Free fermions in disguise: an open chain of nine spins with multi-spin terms

Each site has a spin ½ with Pauli matrices X, Y, Z, and a string is a product of these. Enclose the lowest eigenvalue E₀ of
  (a) H = −X₁ − Z₁X₂ − Z₁Z₂X₃ − Z₁Z₂Z₃X₄ − Z₄X₅ − Z₄Z₅X₆ − Z₄Z₅Z₆X₇ − Z₅Z₆Z₇X₈ − Z₇Z₈X₉
  (b) H = −X₁ − Z₁X₂ − Z₁Z₂X₃ − Z₁Z₂Z₃X₄ − Z₄X₅ − 2Z₄Z₅X₆ − Z₄Z₅Z₆X₇ − 2Z₅Z₆Z₇X₈ − 2Z₇Z₈X₉
  (c) H = −2X₁ − 2Z₁X₂ − Z₁Z₂X₃ − 2Z₁Z₂Z₃X₄ − 2Z₄X₅ − 2Z₄Z₅X₆ − 2Z₄Z₅Z₆X₇ − 2Z₅Z₆Z₇X₈ − 2Z₇Z₈X₉
  (d) H = −2X₁ − 2Z₁X₂ − 2Z₁Z₂X₃ − 2Z₁Z₂Z₃X₄ − 2Z₄X₅ − 2Z₄Z₅X₆ − Z₄Z₅Z₆X₇ − 2Z₅Z₆Z₇X₈ − Z₇Z₈X₉

Bounds, including intermediate ones, are rounded outwards (lower ones down, upper ones up). Percentages come from the rounded numbers as printed.

(a) A sum Σ aP of mutually anticommuting strings squares to Σ a², so it is at least −√(Σ a²). Splitting the terms into such groups,
  −X₁ − Z₁X₂ − Z₁Z₂X₃ − Z₁Z₂Z₃X₄ ≥ −√(1 + 1 + 1 + 1) = −2
  −Z₄X₅ − Z₄Z₅X₆ − Z₄Z₅Z₆X₇ − Z₅Z₆Z₇X₈ ≥ −√(1 + 1 + 1 + 1) = −2
  −Z₇Z₈X₉ ≥ −1
and E₀ ≥ −5.

Among earlier terms, the j-th anticommutes with just those from number k on, where k = 1, 1, 1, 4, 4, 4, 5, 7 for j = 2 to 9. As k never falls, the anticommutation graph is a unit interval graph, with no claw and no chordless cycle beyond triangles. By the theorem of Fendley and of Elman, Chapman and Flammia, the levels are then all the sums Σ ±ε, where the 1/ε² are the roots of Q(u), the sum over commuting subsets of terms of Π(−u·coefficient²). Let Qⱼ be Q for the first j terms. A subset either omits the j-th term or omits its neighbours. From Q₀ = 1,
  Q₁ = Q₀ − uQ₀ = 1 − u
  Q₂ = Q₁ − uQ₀ = 1 − 2u
  Q₃ = Q₂ − uQ₀ = 1 − 3u
  Q₄ = Q₃ − uQ₀ = 1 − 4u
  Q₅ = Q₄ − uQ₃ = 1 − 5u + 3u²
  Q₆ = Q₅ − uQ₃ = 1 − 6u + 6u²
  Q₇ = Q₆ − uQ₃ = 1 − 7u + 9u²
  Q₈ = Q₇ − uQ₄ = 1 − 8u + 13u²
  Q₉ = Q₈ − uQ₆ = 1 − 9u + 19u² − 6u³
So x = ε² is a root of x³ − 9x² + 19x − 6 = (x − 6)(x² − 3x + 1):
  ε² = 6, so ε = √6
  ε² = 3/2 − √5/2, so 0.618 < ε < 0.619
  ε² = 3/2 + √5/2, so 1.618 < ε < 1.619

Hence E₀ ≥ −0.619 − 1.619 − √6 = −1119/500 − √6 ≥ −4.688 and E₀ ≤ −4.685, with a gap of at least 1.236 to the next distinct level. Numerically (uncertified) E₀ ≈ −4.6856, so the first bound was 6.7% too low.

(b) Grouping the terms,
  −X₁ − Z₁X₂ − Z₁Z₂X₃ − Z₁Z₂Z₃X₄ ≥ −√(1 + 1 + 1 + 1) = −2
  −Z₄X₅ − 2Z₄Z₅X₆ − Z₄Z₅Z₆X₇ − 2Z₅Z₆Z₇X₈ ≥ −√(1 + 4 + 1 + 4) = −√10
  −2Z₇Z₈X₉ ≥ −2
and E₀ ≥ −4 − √10 ≥ −7.1623.

From Q₀ = 1,
  Q₁ = Q₀ − uQ₀ = 1 − u
  Q₂ = Q₁ − uQ₀ = 1 − 2u
  Q₃ = Q₂ − uQ₀ = 1 − 3u
  Q₄ = Q₃ − uQ₀ = 1 − 4u
  Q₅ = Q₄ − uQ₃ = 1 − 5u + 3u²
  Q₆ = Q₅ − 4uQ₃ = 1 − 9u + 15u²
  Q₇ = Q₆ − uQ₃ = 1 − 10u + 18u²
  Q₈ = Q₇ − 4uQ₄ = 1 − 14u + 34u²
  Q₉ = Q₈ − 4uQ₆ = 1 − 18u + 70u² − 60u³
So x = ε² is a root of x³ − 18x² + 70x − 60:
  1.09 < ε < 1.1, where it goes from about −0.56 to 0.12
  1.95 < ε < 1.96, where it goes from about 0.89 to −0.036
  3.59 < ε < 3.6, where it goes from about −6.9 to 0.67

Hence E₀ ≥ −1.1 − 1.96 − 3.6 = −6.66 and E₀ ≤ −6.630, with a gap of at least 2.18 to the next distinct level. Numerically E₀ ≈ −6.6570, so the first bound was 7.6% too low.

(c) Grouping the terms,
  −2X₁ − 2Z₁X₂ − Z₁Z₂X₃ − 2Z₁Z₂Z₃X₄ ≥ −√(4 + 4 + 1 + 4) = −√13
  −2Z₄X₅ − 2Z₄Z₅X₆ − 2Z₄Z₅Z₆X₇ − 2Z₅Z₆Z₇X₈ ≥ −√(4 + 4 + 4 + 4) = −4
  −2Z₇Z₈X₉ ≥ −2
and E₀ ≥ −6 − √13 ≥ −9.6056.

From Q₀ = 1,
  Q₁ = Q₀ − 4uQ₀ = 1 − 4u
  Q₂ = Q₁ − 4uQ₀ = 1 − 8u
  Q₃ = Q₂ − uQ₀ = 1 − 9u
  Q₄ = Q₃ − 4uQ₀ = 1 − 13u
  Q₅ = Q₄ − 4uQ₃ = 1 − 17u + 36u²
  Q₆ = Q₅ − 4uQ₃ = 1 − 21u + 72u²
  Q₇ = Q₆ − 4uQ₃ = 1 − 25u + 108u²
  Q₈ = Q₇ − 4uQ₄ = 1 − 29u + 160u²
  Q₉ = Q₈ − 4uQ₆ = 1 − 33u + 244u² − 288u³
So x = ε² is a root of x³ − 33x² + 244x − 288:
  1.2 < ε < 1.21, where it goes from about −2.1 to 1.6
  2.94 < ε < 2.95, where it goes from about 1.3 to −4.7
  4.78 < ε < 4.79, where it goes from about −13 to 17

Hence E₀ ≥ −1.21 − 2.95 − 4.79 = −8.95 and E₀ ≤ −8.920, with a gap of at least 2.4 to the next distinct level. Numerically E₀ ≈ −8.9321, so the first bound was 7.5% too low.

(d) Grouping the terms,
  −2X₁ − 2Z₁X₂ − 2Z₁Z₂X₃ − 2Z₁Z₂Z₃X₄ ≥ −√(4 + 4 + 4 + 4) = −4
  −2Z₄X₅ − 2Z₄Z₅X₆ − Z₄Z₅Z₆X₇ − 2Z₅Z₆Z₇X₈ ≥ −√(4 + 4 + 1 + 4) = −√13
  −Z₇Z₈X₉ ≥ −1
and E₀ ≥ −5 − √13 ≥ −8.6056.

From Q₀ = 1,
  Q₁ = Q₀ − 4uQ₀ = 1 − 4u
  Q₂ = Q₁ − 4uQ₀ = 1 − 8u
  Q₃ = Q₂ − 4uQ₀ = 1 − 12u
  Q₄ = Q₃ − 4uQ₀ = 1 − 16u
  Q₅ = Q₄ − 4uQ₃ = 1 − 20u + 48u²
  Q₆ = Q₅ − 4uQ₃ = 1 − 24u + 96u²
  Q₇ = Q₆ − uQ₃ = 1 − 25u + 108u²
  Q₈ = Q₇ − 4uQ₄ = 1 − 29u + 172u²
  Q₉ = Q₈ − uQ₆ = 1 − 30u + 196u² − 96u³
So x = ε² is a root of x³ − 30x² + 196x − 96:
  0.72 < ε < 0.73, where it goes from about −2.3 to 0.080
  2.94 < ε < 2.95, where it goes from about 2.6 to −3.2
  4.56 < ε < 4.57, where it goes from about −1.1 to 22

Hence E₀ ≥ −0.73 − 2.95 − 4.57 = −8.25 and E₀ ≤ −8.220, with a gap of at least 1.44 to the next distinct level. Numerically E₀ ≈ −8.2346, so the first bound was 4.5% too low.